A four-state model of the quadrupole moment Θ_zz of HAlNH, bounded by hand

HAlNH is linear, in the order H–Al–N–H′ along z. It has Al–H = 1.56 Å, Al–N = 1.62 Å and N–H′ = 1.00 Å. Take the Coulomb Hamiltonian Ĥ of 8 electrons (14 more are frozen) in 8 orbitals: 6σ² 7σ² 2π⁴ of Hartree–Fock (RHF) in cc-pVDZ, and the lowest 4 of the 5 virtual combinations closest to the STO-3G space. A is the quadrupole moment Θ_zz, ½Σq(3z² − r²) over all charges q, about the centre of nuclear charge (in ea₀²).

Keep only the RHF determinant Φ and the normalized parts 2π² → 3π² of ĤΦ, 7σ → 8σ of AΦ and 6σ 2π → 8σ 3π of ĤΦ. In that order, rounding defines a finite model. With rows separated by semicolons, the energy above Φ's, in 0.01 Eh, is
H = [0, 16, 0, 9; 16, 104, 0, 7; 0, 0, 53, −11; 9, 7, −11, 123],
and A = 0.366 + 0.1B, with
B = [0, 0, 63, 0; 0, 24, 0, 0; 63, 0, 48, 0; 0, 0, 0, 16].
Enclose ⟨B⟩ in the lowest eigenvector ψ of H, whose eigenvalue is E₀. Bounds are rounded outwards.

The bounds on s² and 2sΔ, and the second proof's energy U, are rounded up before they are used. Widths and the percentage come from the printed numbers.

Without its first row and column, H has Gershgorin discs that start at 104 − 7 = 97, 53 − 11 = 42 and 123 − 7 − 11 = 105. By interlacing, its second eigenvalue is at least β = 42. The discs of B give −63 ≤ B ≤ 111. A trial vector with mean energy U and variance σ² is within an angle of ψ whose sine s obeys s² ≤ σ²/(σ² + (β − U)²). If B has mean b and variance Δ² in it, splitting ψ along and across it gives b − 2sΔ − s²(b + 63) ≤ ⟨B⟩ ≤ b + 2sΔ + s²(111 − b).

Φ itself has U = b = 0, σ² = 16² + 9² = 337 and Δ² = 63² = 3969. So s² ≤ 337/(337 + 42²) ≈ 0.161, 2sΔ ≤ 50.6, and ⟨B⟩ lies in [−61, 69].

First-order perturbation theory gives (1, −16/104, 0/53, −9/123), and 20 times that rounds to v = (20, −3, 0, −1). Then v·v = 410, Hv = (−57, 1, 11, 36) and Bv = (0, −72, 1260, −16), so U = −1179/410 ≈ −2.87561, σ² = 4667/410 − U² ≈ 3.1138, b = 232/410 ≈ 0.566 and Δ² = 1593040/410 − b² ≈ 3885. So s² ≤ 3.1138/(3.1138 + 44.876²) ≈ 0.00155, 2sΔ ≤ 4.91, and ⟨B⟩ lies in [−5, 6].

Correcting each entry but the first by its residual over H_ii − U gives (20, −3 + 7.6/106.9, −11/55.9, −1 − 33.1/125.9), and 5 times that rounds to v = (100, −15, −1, −6). Then v·v = 10262, Hv = (−294, −2, 13, 68) and Bv = (−63, −360, 6252, −96), so U = −29791/10262 ≈ −2.903040, σ² = 91233/10262 − U² ≈ 0.46273, b = −6576/10262 ≈ −0.641 and Δ² = 39230289/10262 − b² ≈ 3822. So s² ≤ 0.46273/(0.46273 + 44.903²) ≈ 0.000230, 2sΔ ≤ 1.88, and ⟨B⟩ lies in [−2.6, 1.3].

A second proof needs no gap. If H + λB − L is positive, its mean in ψ gives λ⟨B⟩ ≥ L − E₀ ≥ L − U, with U = −2.903 from the last v. Each L is just under the lowest eigenvalue of H + λB, found numerically, at the best of 12 round λ of each sign. For λ = 0.01 and L = −2.9244 that matrix is [2.9244, 16, 0.63, 9; 16, 107.1644, 0, 7; 0.63, 0, 56.4044, −11; 9, 7, −11, 126.0844]. Eliminating from the last row up, exactly but shown rounded, leaves [2.28197, 15.50033, 1.41519; 15.50033, 106.77577, 0.6107; 1.41519, 0.6107, 55.44473], then [2.24585, 15.48475; 15.48475, 106.76904], and finally 2.24585 − 15.48475²/106.76904 ≈ 9×10⁻⁵. All pivots are positive, so ⟨B⟩ ≥ (−2.9244 + 2.903)/0.01 = −2.14.

For λ = −0.01 and L = −2.9047 that matrix is [2.9047, 16, −0.63, 9; 16, 106.6647, 0, 7; −0.63, 0, 55.4247, −11; 9, 7, −11, 125.7447]. Eliminating from the last row up, exactly but shown rounded, leaves [2.26054, 15.49898, 0.15731; 15.49898, 106.27502, 0.61235; 0.15731, 0.61235, 54.46243], then [2.26008, 15.49722; 15.49722, 106.26814], and finally 2.26008 − 15.49722²/106.26814 ≈ 0.0001. All pivots are positive, so ⟨B⟩ ≤ (−2.9047 + 2.903)/(−0.01) = 0.17.

The second proof's interval is 1.7 times narrower than the first proof's best. Together they put ⟨B⟩ in [−2.14, 0.17], and this model's ⟨A⟩ in [0.152, 0.383] ea₀². Diagonalization (uncertified) gives E₀ = −2.9076, a second eigenvalue of 51.3 against β = 42, and ⟨B⟩ = −0.992, of whose size the width is 233%. With all ¹A₁ states of these orbitals, ⟨A⟩ would be 1.02; the bounds cover neither the truncation nor the rounding.